Positive operators on three qubits: is AB + BA ≥ 0?

X, Y, Z are Pauli matrices, and a string is a product of them. Show that A and B are nonnegative, and decide whether AB + BA ≥ 0, as it would be for numbers.
  (a) A = 5 + Z₁ + 4Z₁Z₃; B = 5 + 3Z₁Z₂ + X₂X₃ − Y₂Y₃
  (b) A = 6 + 4Z₁ + 2Z₁Z₃; B = 5 − Z₁Z₂ + X₂X₃ − 3Y₂Y₃
  (c) A = 7 + 3Z₁ + 4Z₁Z₃; B = 5 − Z₁Z₂ + X₂X₃ + 3Y₂Y₃
  (d) A = 2 − Z₁ + Z₁Z₃; B = 9 − 2Z₁Z₂ − 4X₂X₃ + 4Y₂Y₃

Bounds are rounded outwards (lower ones down, upper ones up).

(a) A sum Σ aP of mutually anticommuting strings squares to Σ a², so it is at least −√(Σ a²). Splitting the terms into such groups,
  Z₁ + 4Z₁Z₃ ≥ −5 (term by term)
and A ≥ 0. Likewise
  3Z₁Z₂ + X₂X₃ ≥ −√(9 + 1) = −√10
  −Y₂Y₃ ≥ −1
and B ≥ 4 − √10 ≥ 0.83. If A and B commuted, that would settle it. But AB − BA = 8iZ₁X₂Y₃ + 8iZ₁Y₂X₃.

Anticommuting pairs drop out of the symmetric product: AB + BA = 50 + 6Z₂ + 2Z₁X₂X₃ − 2Z₁Y₂Y₃ + 10Z₁ + 24Z₂Z₃ + 40Z₁Z₃ + 30Z₁Z₂ + 10X₂X₃ − 10Y₂Y₃. The question is whether M = AB + BA = 50 + 2H is nonnegative, where H = 3Z₂ + Z₁X₂X₃ − Z₁Y₂Y₃ + 5Z₁ + 12Z₂Z₃ + 20Z₁Z₃ + 15Z₁Z₂ + 5X₂X₃ − 5Y₂Y₃.

Take the state (unnormalized, with Z = 1 on ↑):
  7|↓↑↑⟩ − |↓↓↓⟩ on sites 1, 2 and 3, with ⟨Z₁⟩ = −1, ⟨Z₂⟩ = 24/25, ⟨Z₁Z₂⟩ = ⟨Z₁Z₃⟩ = −24/25, ⟨X₂X₃⟩ = ⟨Z₁Y₂Y₃⟩ = −7/25, ⟨Y₂Y₃⟩ = ⟨Z₁X₂X₃⟩ = 7/25, ⟨Z₂Z₃⟩ = 1
This gives ⟨H⟩ = 3·(24/25) + 7/25 + 7/25 + 5·(−1) + 12 + 20·(−24/25) + 15·(−24/25) + 5·(−7/25) − 5·(7/25) = −25.96. Then ⟨M⟩ = 50 + 2·(−25.96) = −1.92, so the inequality is false. M's least eigenvalue (uncertified) is about −1.970.

(b) Grouping the terms,
  4Z₁ + 2Z₁Z₃ ≥ −6 (term by term)
and A ≥ 0. Likewise
  −Z₁Z₂ − 3Y₂Y₃ ≥ −√(1 + 9) = −√10
  X₂X₃ ≥ −1
and B ≥ 4 − √10 ≥ 0.83. But AB − BA = 4iZ₁X₂Y₃ + 12iZ₁Y₂X₃.

Now AB + BA = 60 − 8Z₂ + 8Z₁X₂X₃ − 24Z₁Y₂Y₃ + 40Z₁ − 4Z₂Z₃ + 20Z₁Z₃ − 12Z₁Z₂ + 12X₂X₃ − 36Y₂Y₃. The question is whether M = AB + BA = 60 + 4H is nonnegative, where H = −2Z₂ + 2Z₁X₂X₃ − 6Z₁Y₂Y₃ + 10Z₁ − Z₂Z₃ + 5Z₁Z₃ − 3Z₁Z₂ + 3X₂X₃ − 9Y₂Y₃.

Take the state:
  5|↓↑↑⟩ − 2|↓↓↓⟩ on sites 1, 2 and 3, with ⟨Z₁⟩ = −1, ⟨Z₂⟩ = 21/29, ⟨Z₁Z₂⟩ = ⟨Z₁Z₃⟩ = −21/29, ⟨X₂X₃⟩ = ⟨Z₁Y₂Y₃⟩ = −20/29, ⟨Y₂Y₃⟩ = ⟨Z₁X₂X₃⟩ = 20/29, ⟨Z₂Z₃⟩ = 1
This gives ⟨H⟩ = −2·(21/29) + 2·(20/29) − 6·(−20/29) + 10·(−1) − 1 + 5·(−21/29) − 3·(−21/29) + 3·(−20/29) − 9·(20/29) = −483/29 ≤ −16.6551. Then ⟨M⟩ = 60 + 4·(−483/29) = −192/29 ≤ −6.6206, so the inequality is false. M's least eigenvalue is about −6.627.

(c) Grouping the terms,
  3Z₁ + 4Z₁Z₃ ≥ −7 (term by term)
and A ≥ 0. Likewise
  −Z₁Z₂ + 3Y₂Y₃ ≥ −√(1 + 9) = −√10
  X₂X₃ ≥ −1
and B ≥ 4 − √10 ≥ 0.83. But AB − BA = 8iZ₁X₂Y₃ − 24iZ₁Y₂X₃.

Now AB + BA = 70 − 6Z₂ + 6Z₁X₂X₃ + 18Z₁Y₂Y₃ + 30Z₁ − 8Z₂Z₃ + 40Z₁Z₃ − 14Z₁Z₂ + 14X₂X₃ + 42Y₂Y₃. The question is whether M = AB + BA = 70 + 2H is nonnegative, where H = −3Z₂ + 3Z₁X₂X₃ + 9Z₁Y₂Y₃ + 15Z₁ − 4Z₂Z₃ + 20Z₁Z₃ − 7Z₁Z₂ + 7X₂X₃ + 21Y₂Y₃.

Take the state:
  |↓↑↓⟩ − 3|↓↓↑⟩ on sites 1, 2 and 3, with ⟨Z₁⟩ = ⟨Z₂Z₃⟩ = −1, ⟨Z₂⟩ = ⟨Z₁Z₃⟩ = −4/5, ⟨Z₁Z₂⟩ = 4/5, ⟨X₂X₃⟩ = ⟨Y₂Y₃⟩ = −3/5, ⟨Z₁X₂X₃⟩ = ⟨Z₁Y₂Y₃⟩ = 3/5
This gives ⟨H⟩ = −3·(−4/5) + 3·(3/5) + 9·(3/5) + 15·(−1) − 4·(−1) + 20·(−4/5) − 7·(4/5) + 7·(−3/5) + 21·(−3/5) = −199/5 = −39.8. Then ⟨M⟩ = 70 + 2·(−39.8) = −9.6, so the inequality is false. M's least eigenvalue is about −9.689.

(d) Grouping the terms,
  −Z₁ + Z₁Z₃ ≥ −2 (term by term)
and A ≥ 0. Likewise
  −2Z₁Z₂ − 4X₂X₃ ≥ −√(4 + 16) = −2√5
  4Y₂Y₃ ≥ −4
and B ≥ 5 − 2√5 ≥ 0.52. But AB − BA = −8iZ₁X₂Y₃ − 8iZ₁Y₂X₃.

Now AB + BA = 36 + 4Z₂ + 8Z₁X₂X₃ − 8Z₁Y₂Y₃ − 18Z₁ − 4Z₂Z₃ + 18Z₁Z₃ − 8Z₁Z₂ − 16X₂X₃ + 16Y₂Y₃. The question is whether M = AB + BA = 36 + 2H is nonnegative, where H = 2Z₂ + 4Z₁X₂X₃ − 4Z₁Y₂Y₃ − 9Z₁ − 2Z₂Z₃ + 9Z₁Z₃ − 4Z₁Z₂ − 8X₂X₃ + 8Y₂Y₃.

Take the state:
  |↑↑↑⟩ + 2|↑↓↓⟩ on sites 1, 2 and 3, with ⟨Z₁⟩ = ⟨Z₂Z₃⟩ = 1, ⟨Z₂⟩ = ⟨Z₁Z₂⟩ = ⟨Z₁Z₃⟩ = −3/5, ⟨X₂X₃⟩ = ⟨Z₁X₂X₃⟩ = 4/5, ⟨Y₂Y₃⟩ = ⟨Z₁Y₂Y₃⟩ = −4/5
This gives ⟨H⟩ = 2·(−3/5) + 4·(4/5) − 4·(−4/5) − 9 − 2 + 9·(−3/5) − 4·(−3/5) − 8·(4/5) + 8·(−4/5) = −108/5 = −21.6. Then ⟨M⟩ = 36 + 2·(−21.6) = −7.2, so the inequality is false. M's least eigenvalue is about −7.260.